Relaxation rate of a birth–death process with saturating self-activation

A count n = 0, 1, 2, … rises by one at rate b(n) = 2 + 4n/(n + 6) (inflow + saturating self-activation) and falls by one at rate d(n) = n + 0.1n(n − 1) (decay + pairwise competition). Bound the generator's gap Δ, with no cut-off on n.

Bounds are rounded outwards (lower ones down, upper ones up), and the constant B in Hardy's inequality is rounded up. Percentages come from the printed bounds.

For any observable f, the differences f(n+1) − f(n) decay under a tridiagonal matrix whose row n is −d(n), a(n) = b(n) + d(n+1), −b(n+1). Constants drop out, so its lowest level is Δ. A positive trial vector with successive ratios v(n) gives Chen's Barta-type bound Δ ≥ inf κ(n), κ = a(n) − d(n)/v(n−1) − b(n+1)v(n).
With v = 1, κ = (n³ + 18n² + 107n + 90)/[5(n + 6)(n + 7)], and runs 3/7, 27/35, 16/15, 4/3, 87/55, 20/11, …. Its least value is at n = 0, so Δ ≥ 3/7.

From π(n+1)/π(n) = b(n)/d(n+1), the equilibrium π runs 0.104, 0.209, 0.244, 0.203, 0.130, 0.067, 0.028, 0.010, 0.0031, …, with median 2. Hardy's inequality gives Δ ≥ 1/(4B), where B is the largest product of a tail's probability and the resistance Σ1/(πb) between it and the median. From the unrounded π, the largest on each side are 0.1043 × 6.657 for n ≤ 0 and 0.2400 × 2.843 for n ≥ 4. So Δ ≥ 1/(4 × 0.695) ≥ 0.359.

To force κ ≥ x, take p(n) = b(n+1)v(n) from the pivots p(n) = a(n) − x − b(n)d(n)/p(n−1):
n | b | d | a | p at x = 1.08, rounded down | at 1.1, up
0 | 2 | 0 | 3 | 1.92 | 1.9
1 | 18/7 | 1 | 167/35 | 2.35 | 2.32
2 | 3 | 2.2 | 6.6 | 2.71 | 2.66
3 | 10/3 | 3.6 | 128/15 | 3.02 | 2.93
4 | 3.6 | 5.2 | 10.6 | 3.32 | 3.12
5 | 42/11 | 7 | 141/11 | 3.68 | 3.16
6 | 4 | 9 | 15.2 | 4.33 | 2.71
7 | 54/13 | 11.2 | 1154/65 | – | −0.513
As p(6) ≥ b(7), continue with v = 1. Then κ(7 + j) − 1.08 ≥ (5j³ + 168j² + 1801j + 5406)/[25(j + 13)(j + 14)] ≥ 0, so Δ ≥ 1.08. The pivot −0.513 shows that a finite block has a level at or below 1.1, so Δ ≤ 1.1.

The same two tests, with x optimized:
pivots kept | tail v | Δ ≥ | Δ ≤ | width over the best upper bound | seconds
2 | 1 | 0.668 | 2.06 | 128% | 0.1
4 | 1 | 0.969 | 1.36 | 36% | 0.1
6 | 1 | 1.071 | 1.145 | 6.8% | 0.1
7 | 1 | 1.0840 | 1.110 | 2.4% | 0.1
9 | 1 | 1.08905 | 1.0911 | 0.19% | 0.1
11 | 1 | 1.08936 | 1.08946 | 0.0092% | 0.1
13 | 1 | 1.08937 | 1.08938 | <0.001% | 0.1

So 1.08937 ≤ Δ ≤ 1.08938, a width of under 0.001% of the upper bound. Hardy reaches 33% of that bound, and v = 1 reaches 39%. The test function n has ⟨b⟩/Var n ≈ 3.05/2.64, about 1.06 times that bound (uncertified).